The lowest σ level of LiH³⁺ at R = 1, by local energies

In atomic units and in the 3D continuum, one electron has h = −∇²/2 − 3/r₁ − 1/r₂, with the two centres fixed 1 apart. Bound its lowest energy E.

Final and intermediate bounds are rounded outwards (lower ones down, upper ones up), with their coefficients and those of P rounded in the safe direction. Gaps come from the printed bounds.

1. The united atom. Giving the centres 3/4 and 1/4 of the kinetic energy makes h an average of two atoms of charge 4: E ≥ −4²/2 = −8.

2. Separation. Put ξ = (r₁ + r₂), η = (r₂ − r₁), x = (1 − η)/2 and ψ = (ξ + c)^σ·e^(βη − pξ)P(x), with σ = 4/(2p) − 1. Then hψ/ψ + 2p²/1² = (GP/P − f)/(2r₁r₂), where y = 1/(ξ + c),
f = σ[2pc + σ + 1 − 2(p(c² − 1) + cσ)y + (σ − 1)(c² − 1)y²] and GP = x(1 − x)(4(p² − β²)P + 4βP′ − P″) + (1 − 2x)((2β − 2)P − P′).
By Barta's inequality, P > 0 and GP ≥ P·max f prove that h is at least −2p²/R², with R the distance between the centres. P comes from the power series, and a polynomial is nonnegative on [0, 1] if its coefficients' running sums are.
At p = 1.7, σ = 4/3.4 − 1 ≈ 0.17647, and c = 0.95 gives f ≤ 0.778 + 0.015y² ≤ 0.782 for 0 < y ≤ 1/1.95.
With β = 1, P = 1 − 0.8x + 0.8x² has GP − 0.782P = 0.018 + 0.1856x + 0.1664x² + 5.696x³ − 6.048x⁴, with running sums 0.018, 0.2036, 0.37, 6.066, 0.018.
So E ≥ −2·1.7²/1² = −5.78.
At p = 1.669, σ = 4/3.338 − 1 ≈ 0.19832, and c = 0.95 gives f ≤ 0.8666 − 0.0101y + 0.0156y² ≤ 0.8666 for 0 < y ≤ 1/1.95.
With β = 1, P = 1 − 0.867x + 0.672x² − 0.116x³ + 0.183x⁴ has GP − 0.8666P = 0.0004 + 0.0035862x + 0.003075252x² + 0.004439116x³ + 2.193323928x⁴ − 0.792469044x⁵ − 1.307030652x⁶, with running sums 0.0004, 0.0039862, 0.007061452, 0.011500568, 2.204824496, 1.412355452, 0.1053248.
So E ≥ −2·1.669²/1² ≥ −5.5712.
At p = 1.665, σ = 4/3.33 − 1 ≈ 0.20120, and c = 0.948 gives f ≤ 0.8769 − 0.0088y + 0.0163y² ≤ 0.8769 for 0 < y ≤ 1/1.948.
With β = 1, P = 1 − 0.877x + 0.649x² − 0.143x³ + 0.145x⁴ + 0.047x⁵ has GP − 0.8769P = 0.0001 − 0.0000587x + 0.0060266x² − 0.0009419x³ + 0.0194407x⁴ + 2.0303889x⁵ − 1.6347122x⁶ − 0.3331783x⁷, with running sums 0.0001, 0.0000413, 0.0060679, 0.005126, 0.0245667, 2.0549556, 0.4202434, 0.0870651.
So E ≥ −2·1.665²/1² ≥ −5.5445.
At p = 1.6625, σ = 4/3.325 − 1 ≈ 0.20301, and c = 0.947 gives f ≤ 0.88345 − 0.00840y + 0.01670y² ≤ 0.88355 for 0 < y ≤ 1/1.947.
With β = 1, P = 1 − 0.8836x + 0.6336x² − 0.1606x³ + 0.1202x⁴ + 0.0218x⁵ + 0.0313x⁶ has GP − 0.88355P = 0.00005 + 0.00032978x + 0.00040747x² + 0.00029238x³ − 0.000380085x⁴ + 0.00195811x⁵ + 0.907871385x⁶ − 0.6841715625x⁷ − 0.2208410625x⁸, with running sums 0.00005, 0.00037978, 0.00078725, 0.00107963, 0.000699545, 0.002657655, 0.91052904, 0.2263574775, 0.005516415.
So E ≥ −2·1.6625²/1² ≥ −5.5279.

3. A trial state. Take e^(−1.6ξ)Y with Y = 1 + 1.2η + 1.1η² + 0.5η³. The volume element is (ξ² − η²)dξ dη. So for charges Z₁ and Z₂ and a decay rate w in ξ, ⟨h⟩ = 2⟨w²(ξ² − 1) + (1 − η²)Y′²/Y² − R(Z₁ + Z₂)ξ − R(Z₁ − Z₂)η⟩/(R²⟨ξ² − η²⟩), with separate averages over ξ and η. The weight e^(−3.2ξ) on ξ > 1 gives ⟨ξ⟩ = 21/16 and ⟨ξ²⟩ = 233/128. Also
Y² = 1 + 2.4η + 3.64η² + 3.64η³ + 2.41η⁴ + 1.1η⁵ + 0.25η⁶ and (1 − η²)Y′² = 1.44 + 5.28η + 7η² + 1.32η³ − 6.19η⁴ − 6.6η⁵ − 2.25η⁶.
The weight Y² has mean 7169/2625 on |η| < 1, and gives ⟨η⟩ = 8847/14338, ⟨η²⟩ = 11288/21507 and ⟨(1 − η²)Y′²/Y²⟩ = 11623/14338. So
⟨h⟩ ≈ 2(1.6²·0.82031 + 0.810643 − 4·1.3125 − 2·0.617032)/(1²(1.82031 − 0.524852)), and ⟨h⟩ ≤ −5.5168.

Result: −5.5279 ≤ E ≤ −5.5168. Relative to the trial state's total binding, 5.5168, the gaps are 45.0% (united atom), 4.8% (P of degree 2), 0.99% (P of degree 4), 0.50% (P of degree 5) and 0.20% (P of degree 6). Numerical separation gives −5.5210 (uncertified), 0.0069 above the lower bound and 0.0042 below the upper. At p = 1.6625, the best functions of ξ and η would have max f ≈ 0.883083 and min GP/P ≈ 0.887537 (uncertified), where the proof has 0.88355 for both.
With the centres' own energy 3, the total lies between −2.5279 and −2.5168, at least 1.9721 above the separated limit −9/2.

Second case. One electron has h = −∇²/2 − 3/r₁ − 1/r₂, with the two centres fixed 1.5 apart.

1. The united atom. As in the last case.

2. Separation. Put ξ = (r₁ + r₂)/1.5, η = (r₂ − r₁)/1.5, x = (1 − η)/2 and ψ = (ξ + c)^σ·e^(βη − pξ)P(x), with σ = 6/(2p) − 1. Then hψ/ψ + 2p²/1.5² = (GP/P − f)/(2r₁r₂), where y = 1/(ξ + c),
f = σ[2pc + σ + 1 − 2(p(c² − 1) + cσ)y + (σ − 1)(c² − 1)y²] and GP = x(1 − x)(4(p² − β²)P + 4βP′ − P″) + (1 − 2x)((2β − 3)P − P′).
At p = 2.55, σ = 6/5.1 − 1 ≈ 0.17647, and c = 0.97 gives f ≤ 1.081 − 0.007y + 0.009y² ≤ 1.081 for 0 < y ≤ 1/1.97.
With β = 1.6, P = 1 − 0.9x + 2.1x² has GP − 1.081P = 0.019 + 0.2029x + 13.7869x² + 19.59x³ − 33.117x⁴, with running sums 0.019, 0.2219, 14.0088, 33.5988, 0.4818.
So E ≥ −2·2.55²/1.5² = −5.78.
At p = 2.48, σ = 6/4.96 − 1 ≈ 0.20968, and c = 0.96 gives f ≤ 1.253 − 0.002y + 0.013y² ≤ 1.256 for 0 < y ≤ 1/1.96.
With β = 1.7, P = 1 − 0.9x + 1.2x² + 0.5x³ has GP − 1.256P = 0.044 + 0.292x + 0.05376x² + 25.87936x³ − 19.72912x⁴ − 6.5208x⁵, with running sums 0.044, 0.336, 0.38976, 26.26912, 6.54, 0.0192.
So E ≥ −2·2.48²/1.5² ≥ −5.4671.
At p = 2.427, σ = 6/4.854 − 1 ≈ 0.23609, and c = 0.956 gives f ≤ 1.3875 − 0.0079y + 0.0156y² ≤ 1.3876 for 0 < y ≤ 1/1.956.
With β = 1.7, P = 1 − 0.99x + 0.86x² − 0.04x³ + 0.53x⁴ has GP − 1.3876P = 0.0024 + 0.02704x + 0.00804516x² + 0.0819386x³ + 14.5393876x⁴ − 7.99924988x⁵ − 6.36069748x⁶, with running sums 0.0024, 0.02944, 0.03748516, 0.11942376, 14.65881136, 6.65956148, 0.298864.
So E ≥ −2·2.427²/1.5² ≥ −5.2359.
At p = 2.417, σ = 6/4.834 − 1 ≈ 0.24121, and c = 0.95 gives f ≤ 1.4071 + 0.0032y + 0.0179y² ≤ 1.4135 for 0 < y ≤ 1/1.95.
With β = 1.8, P = 1 − 0.8135x + 0.5962x² − 0.0404x³ + 0.2529x⁴ + 0.2572x⁵ has GP − 1.4135P = 0.00033825x + 0.000368494x² − 0.0001629068x³ + 0.0014557004x⁴ + 12.2315039748x⁵ − 9.5230875092x⁶ − 2.6768234032x⁷, with running sums 0, 0.00033825, 0.000706744, 0.0005438372, 0.0019995376, 12.2335035124, 2.7104160032, 0.0335926.
So E ≥ −2·2.417²/1.5² ≥ −5.1928.

3. A trial state. Take e^(−2.3ξ)Y with Y = 1 + 2η + 3η² + 2η³. The weight e^(−4.6ξ) on ξ > 1 gives ⟨ξ⟩ = 28/23 and ⟨ξ²⟩ = 809/529. Also
Y² = 1 + 4η + 10η² + 16η³ + 17η⁴ + 12η⁵ + 4η⁶ and (1 − η²)Y′² = 4 + 24η + 56η² + 48η³ − 24η⁴ − 72η⁵ − 36η⁶.
The weight Y² has mean 872/105 on |η| < 1, and gives ⟨η⟩ = 82/109, ⟨η²⟩ = 205/327 and ⟨(1 − η²)Y′²/Y²⟩ = 167/109. So
⟨h⟩ ≈ 2(2.3²·0.5293 + 1.53211 − 6·1.21739 − 3·0.752294)/(1.5²(1.52930 − 0.626911)), and ⟨h⟩ ≤ −5.1508.

Result: −5.1928 ≤ E ≤ −5.1508. Relative to the trial state's total binding, 5.1508, the gaps are 55.3% (united atom), 12.2% (P of degree 2), 6.1% (P of degree 3), 1.7% (P of degree 4) and 0.82% (P of degree 5). Numerical separation gives −5.1734 (uncertified). At p = 2.417, the best functions of ξ and η would have max f ≈ 1.41245 and min GP/P ≈ 1.43173 (uncertified), where the proof has 1.4135 for both.
With the centres' own energy 3/1.5, the total lies between −3.1928 and −3.1508, at least 1.3072 above the separated limit −9/2.

Third case. One electron has h = −∇²/2 − 3/r₁ − 1/r₂, with the two centres fixed 2.2 apart.

1. The united atom. As in the last case.

2. Separation. Put ξ = (r₁ + r₂)/2.2, η = (r₂ − r₁)/2.2, x = (1 − η)/2 and ψ = (ξ + c)^σ·e^(βη − pξ)P(x), with σ = 8.8/(2p) − 1. Then hψ/ψ + 2p²/2.2² = (GP/P − f)/(2r₁r₂), where y = 1/(ξ + c),
f = σ[2pc + σ + 1 − 2(p(c² − 1) + cσ)y + (σ − 1)(c² − 1)y²] and GP = x(1 − x)(4(p² − β²)P + 4βP′ − P″) + (1 − 2x)((2β − 4.4)P − P′).
At p = 3.9, σ = 8.8/7.8 − 1 ≈ 0.12821, and c = 1 gives f ≤ 1.15 − 0.03y ≤ 1.15 for 0 < y ≤ 1/2.
With β = 2.5, P = 1 − 0.6x + 6.9x² has GP − 1.15P = 0.05 + 0.17x + 124.981x² + 122.52x³ − 247.296x⁴, with running sums 0.05, 0.22, 125.201, 247.721, 0.425.
So E ≥ −2·3.9²/2.2² = −1521/242 ≥ −6.28513.
At p = 3.53, σ = 8.8/7.06 − 1 ≈ 0.24646, and c = 0.97 gives f ≤ 1.996 − 0.015y + 0.011y² ≤ 1.996 for 0 < y ≤ 1/1.97.
With β = 2.8, P = 1 − 0.8x + 1.5x² + 2.1x³ + 6.2x⁴ has GP − 1.996P = 0.004 + 0.1604x + 0.11552x² + 0.20068x³ + 332.31496x⁴ − 216.85724x⁵ − 114.59832x⁶, with running sums 0.004, 0.1644, 0.27992, 0.4806, 332.79556, 115.93832, 1.34.
So E ≥ −2·3.53²/2.2² ≥ −5.14914.
At p = 3.47, σ = 8.8/6.94 − 1 ≈ 0.26801, and c = 0.96 gives f ≤ 2.1255 + 0.0080y + 0.0154y² ≤ 2.1336 for 0 < y ≤ 1/1.96.
With β = 2.8, P = 1 − 0.934x + 0.736x² + 0.046x³ + 0.742x⁴ + 1.365x⁵ has GP − 2.1336P = 0.0004 + 0.0027824x + 0.005508x² − 0.0081336x³ + 0.0133848x⁴ + 92.7885416x⁵ − 69.2473572x⁶ − 22.936914x⁷, with running sums 0.0004, 0.0031824, 0.0086904, 0.0005568, 0.0139416, 92.8024832, 23.555126, 0.618212.
So E ≥ −2·3.47²/2.2² ≥ −4.97558.
At p = 3.465, σ = 8.8/6.93 − 1 ≈ 0.26984, and c = 0.96 gives f ≤ 2.1379 + 0.0069y + 0.0155y² ≤ 2.1455 for 0 < y ≤ 1/1.96.
With β = 2.8, P = 1 − 0.946x + 0.668x² − 0.137x³ + 0.263x⁴ + 0.332x⁵ + 0.625x⁶ has GP − 2.1455P = 0.0005 + 0.000143x + 0.0083106x² + 0.0050821x³ + 0.010489x⁴ − 0.009546x⁵ + 49.4201406x⁶ − 38.6171843x⁷ − 10.4155625x⁸, with running sums 0.0005, 0.000643, 0.0089536, 0.0140357, 0.0245247, 0.0149787, 49.4351193, 10.817935, 0.4023725.
So E ≥ −2·3.465²/2.2² = −4.96125.

3. A trial state. Take e^(−3.34ξ)Y with Y = 1 + 2η + 4η² + 9η³ + 6.5η⁴. The weight e^(−6.68ξ) on ξ > 1 gives ⟨ξ⟩ = 192/167 and ⟨ξ²⟩ = 37489/27889. Also
Y² = 1 + 4η + 12η² + 34η³ + 65η⁴ + 98η⁵ + 133η⁶ + 117η⁷ + 42.25η⁸ and (1 − η²)Y′² = 4 + 32η + 168η² + 504η³ + 973η⁴ + 868η⁵ − 469η⁶ − 1404η⁷ − 676η⁸.
The weight Y² has mean 1501/36 on |η| < 1, and gives ⟨η⟩ = 6324/7505, ⟨η²⟩ ≈ 0.73481575 and ⟨(1 − η²)Y′²/Y²⟩ = 20248/7505. So
⟨h⟩ ≈ 2(3.34²·0.3442217 + 2.6979347 − 8.8·1.1497006 − 4.4·0.84263824)/(2.2²(1.3442217 − 0.73481575)), and ⟨h⟩ ≤ −4.94116.

Result: −4.96125 ≤ E ≤ −4.94116. Relative to the trial state's total binding, 4.94116, the gaps are 61.9% (united atom), 27.2% (P of degree 2), 4.2% (P of degree 4), 0.70% (P of degree 5) and 0.41% (P of degree 6). Numerical separation gives −4.95590 (uncertified). At p = 3.465, the best functions of ξ and η would have max f ≈ 2.14461 and min GP/P ≈ 2.15244 (uncertified), where the proof has 2.1455 for both.
With the centres' own energy 3/2.2, the total lies between −3.59762 and −3.57752, at least 0.90238 above the separated limit −9/2.